Weighted cluster bounds for the pair-hopping model on the diamond chain at n = 1

Spin-½ electrons move on an infinite one-dimensional lattice with sites A, B and C in each cell. Each cell's bonds, with the far end's cell offset in brackets, are A–B, A–C, B–A(1), C–A(1). Coordination numbers are 4 for A, and 2 for B and C.

  H = Σ_bonds [−t T_ij − W P_ij],

with T_ij = Σ_σ (c†_iσ c_jσ + h.c.) and P_ij = c†_i↑ c†_i↓ c_j↓ c_j↑ + h.c. Here t = 1 and W = 2. There is n = 1 electron per site, and e is the ground-state energy per site. How well do clusters of 2 to 8 sites bound e from below?

Bounds are rounded outwards (lower ones down, upper ones up), and levels are rounded down unless marked “about”. Unless stated otherwise, gaps and percentages come from the printed numbers.

Single bonds. First write H as a sum of two-site operators h.
  4 per cell (1 = A, 2 = B): h = −T_12 − 2 P_12. Its covalent and even ionic singlets form [[0, −2], [−2, −2]]. With N = 0 to 4 electrons the lowest levels are 0, −1, −1 − √5 ≥ −3.2361, −1 and 0.
The minima add, so e ≥ 4 × (−3.2361)/3 = −4.3148.

Upper bounds come from trial states. Uncorrelated sites, filled at random, have energy 0. A BCS state (on-site pair amplitudes up to 0.43) gives e ≤ −1.8677. Matrix-product states of bond dimension 16, 40 and 100 give e ≤ −1.9937, −2.0214 and −2.0241. A gap is the distance from a lower bound to −2.0241, relative to the energy 2.0241 gained over the uncorrelated sites.

Anderson's clusters. Averaging a ground state over the lattice's symmetries keeps its energy and gives equivalent terms equal means. The equivalent sites are B ~ C. So if a cluster operator h has the same total coefficient, for each type of term, as one cell of H, then 3e = ⟨h⟩, which is at least the lowest level λ of h over all sectors of particle number and Sᶻ. Particle–hole symmetry makes a chemical potential unnecessary. A cluster's means refer to the lowest state of h, or to a mixture if there are several. The table gives the lower bound on e when each total is shared equally, and when the shares are optimized. Sites are named by position, so B1 is site B of cell 1.
row | sites | shape | bonds | largest sector | equal weights | optimized | gap | seconds
(a) | A0 B0 C0 | path | 2 | 9 | −2.8935 | −2.8935 | 43% | <0.1
(b) | A0 B0 A1 | path | 2 | 9 | −2.8935 | −2.8935 | 43% | <0.1
(c) | A0 B0 C0 A1 | 4-ring | 4 | 36 | −2.6167 | −2.6167 | 29% | <0.1
(d) | A0 B0 C0 A1 B1 | 4-ring, one dangling site | 5 | 100 | −2.4024 | −2.3144 | 14% | 0.1
(e) | A0 B0 C0 A1 B1 C1 | 4-ring, two dangling sites | 6 | 400 | −2.2937 | −2.1551 | 6.5% | 0.2
(f) | A0 B0 C0 A1 B1 C1 A2 | two 4-rings | 8 | 1225 | −2.2873 | −2.1006 | 3.8% | 0.5
(g) | A0 B0 C0 A1 B1 C1 A2 B2 | two 4-rings, one dangling site | 9 | 4900 | −2.2564 | −2.0982 | 3.7% | 5
Optimized, (e) with 6 sites beats every equal-weight row.

Number the sites as listed, from 1. Row (d) has bonds 12 13 24 34 45. Its optimized weights round to
  h = −0.97(T_12 + T_13)/2 − 2.19(T_24 + T_34)/2 − 0.84 T_45 − 0.73(P_12 + P_13)/2 − 5.22(P_24 + P_34)/2 − 2.05 P_45.
With 0, 1, 2, … electrons the lowest levels are about 0.00, −1.87, −5.87, −6.07, −6.943, −6.48, −6.943, −6.07, −5.87, −1.87, 0.00. The proved minimum gives e ≥ −6.9432/3 = −2.3144.

Row (e) has bonds 12 13 24 34 45 46. Its optimized weights round to
  h = −0.35(T_12 + T_13)/2 − 1.87(T_24 + T_34)/2 − 1.78(T_45 + T_46)/2 + 0.12(P_12 + P_13)/2 − 4.4(P_24 + P_34)/2 − 3.72(P_45 + P_46)/2.
The levels are about 0.00, −1.83, −5.68, −5.75, −6.426, −6.446, −6.466, −6.446, −6.426, −5.75, −5.68, −1.83, 0.00. The proved minimum gives e ≥ −6.4659/3 = −2.1553. A separate certificate, not shown, has less rounded coefficients, and its own minimum over all particle numbers gives −2.1551.

Row (g) has bonds 12 13 24 34 45 46 57 67 78. In its certificate, h is the sum over rows of the coefficient times the average of the operators.
operators | equal share | mean at equal shares (uncertified) | optimized coefficient, rounded
T_ij, total −4:
  T_12, T_13 | 2/9 | 0.96 | −0.41
  T_24, T_34 | 2/9 | 0.54 | −1.56
  T_45, T_46 | 2/9 | 0.64 | −1.57
  T_57, T_67 | 2/9 | 0.66 | −0.43
  T_78 | 1/9 | 1.08 | −0.03
P_ij, total −8:
  P_12, P_13 | 2/9 | 0.54 | −0.28
  P_24, P_34 | 2/9 | 0.43 | −3.66
  P_45, P_46 | 2/9 | 0.46 | −3.7
  P_57, P_67 | 2/9 | 0.43 | −0.37
  P_78 | 1/9 | 0.56 | 0.01
The levels are about 0.00, −1.59, −5.02, −5.20, −5.91, −5.93, −6.290, −6.292, −6.294, −6.292, −6.290, −5.93, −5.91, −5.20, −5.02, −1.59, 0.00. The proved minimum gives e ≥ −6.2945/3 ≥ −2.0982. Equal weights let ⟨T_78⟩ exceed ⟨T_24⟩ by 0.54, and the optimum brings both to about 0.65. Site 8 ends up nearly unused.

Reweighting (g) gains 0.1582, or 68% of its gap at equal weights. By the unrounded bounds of separate runs, reweighting only T_ij gives 23% of that gain and only P_ij gives 18%.

The gap 0.0741 of (g) splits among the terms of H by the difference of their uncertified means:
term | coefficient per site | mean in the bound | in the best trial state | part of the gap
T_ij | −4/3 | 0.6513 | 0.6186 | 0.044
P_ij | −8/3 | 0.4612 | 0.4498 | 0.030

Result: −2.0982 ≤ e ≤ −2.0241, a gap of 3.7%. The lower bound comes from row (g), as worked above. The best mean-field energy found, −1.8677, is too high by 0.1564 to 0.2305.